Rabi model with a Kerr term: fifth level of a sector

A doublet (σz = ±1, σ₊ = σ₋† = |↑⟩⟨↓|) couples to an untruncated oscillator a. In units of a's quantum,
H = a†a + 0.25σz + 0.5a†²a² + 0.6(a + a†)(σ₊ + σ₋).
Enclose the fifth-lowest eigenvalue E among the states that H connects to |0,↑⟩ (no quanta).

Bounds are rounded outwards (lower ones down, upper ones up). Gaps and percentage errors come from the printed numbers.

aσ₋ annihilates |0,↑⟩, and a†σ₋ and a†σ₊ alternately generate |0,↑⟩, |1,↓⟩, |2,↑⟩, |3,↓⟩, |4,↑⟩, …. In this chain d(n) = ⟨n|H|n⟩ and β(n) = ⟨n−1|H|n⟩², counting sites from 0.
|2j,↑⟩: d(2j) = 2j + 0.25 + 0.5(2j)(2j−1) = 2j² + j + 0.25, β(2j) = 0.36(2j).
|2j+1,↓⟩: d(2j+1) = (2j+1) − 0.25 + 0.5(2j+1)(2j) = 2j² + 3j + 0.75, β(2j+1) = 0.36(2j+1).
Thus d = 0.25, 0.75, 3.25, 5.75, 10.25, 14.75, 21.25, 27.75, … and β = 0, 0.36, 0.72, 1.08, 1.44, 1.8, 2.16, 2.52, ….

For any weight q > 0, a link can lower the energy by at most qψ(n)² + (β/q)ψ(n−1)², by a completed square. So H ≥ diag R, with R(n) = d(n) − q(n) − β(n+1)/q(n+1) and q(0) = 0. For the tail, q(2j) = 1.6(2j) and q(2j+1) = 0.8(2j+1) give
R(2j) = 2j² + j + 0.25 − 1.6(2j) − 0.45 = 2j² − 2.2j − 0.2,
R(2j+1) = 2j² + 3j + 0.75 − 0.8(2j+1) − 0.225 = 2j² + 1.4j − 0.275.
Beyond site 7, R(n) ≥ R(8) = 23 ≥ x = 10.175, so there the pivots of H − x, eliminated inwards by p(n) = d(n) − x − β(n+1)/p(n+1), are at least q(n). From q(8) = 12.8, rounding down:
p(7): 17.575 − 2.88/12.8 → 17.35
p(6): 11.075 − 2.52/17.35 → 10.929
p(5): 4.575 − 2.16/10.929 → 4.377
p(4): 0.075 − 1.8/4.377 → −0.337
p(3): −4.425 + 1.44/0.337 → −0.153
p(2): −6.925 + 1.08/0.153 → 0.133
p(1): −9.425 − 0.72/0.133 → −14.839
p(0): −9.925 + 0.36/14.839 → −9.901
With four negative pivots, Sylvester's law of inertia allows at most four levels below x, so E ≥ 10.175.

Cutting the chain after site 7 can only raise each level (Ritz). At x = 10.177, rounding up:
p(7): 17.573 → 17.573
p(6): 11.073 − 2.52/17.573 → 10.93
p(5): 4.573 − 2.16/10.93 → 4.376
p(4): 0.073 − 1.8/4.376 → −0.338
p(3): −4.427 + 1.44/0.338 → −0.166
p(2): −6.927 + 1.08/0.166 → −0.42
p(1): −9.427 + 0.72/0.42 → −7.712
p(0): −9.927 + 0.36/7.712 → −9.88
Five are negative, so E < 10.177.

Likewise, with more digits and enough sites to converge, for levels 1 to 6:
level | uncoupled | lower | upper
1 | 0.25 | −0.2257 | −0.2256
2 | 0.75 | 0.9323 | 0.9324
3 | 3.25 | 3.1238 | 3.1239
4 | 5.75 | 5.8470 | 5.8471
5 | 10.25 | 10.1760 | 10.1761
6 | 14.75 | 14.8127 | 14.8128
Levels 1 and 2 stay at least 1.15 apart.

Levels 4 to 6 have the mean spacing D ≈ 4.48. Each row is a separate certificate, whose pivots keep more digits than the worked ones.
last site kept | lower (pivots) | upper (chain cut there) | gap/D | time
4 | 10.14 | 10.56 | 0.094 | 5 ms
5 | 10.173 | 10.192 | 0.0042 | 3 ms
6 | 10.17560 | 10.17627 | 1.5e-4 | 3 ms
7 | 10.1760579 | 10.1760607 | 6.3e-7 | 3 ms
8 | 10.176059299 | 10.176059323 | 5.4e-9 | 3 ms

The uncertified eigenvector's largest weights are 85.0% on |4,↑⟩, 8.0% on |5,↓⟩ and 6.7% on |3,↓⟩, with ⟨a†a⟩ ≈ 4.01 and ⟨σz⟩ ≈ 0.706. Second-order perturbation theory about site 4 gives 10.25 + 1.44/4.5 − 1.8/4.5 ≈ 10.1700, which is too low by 0.14% of D.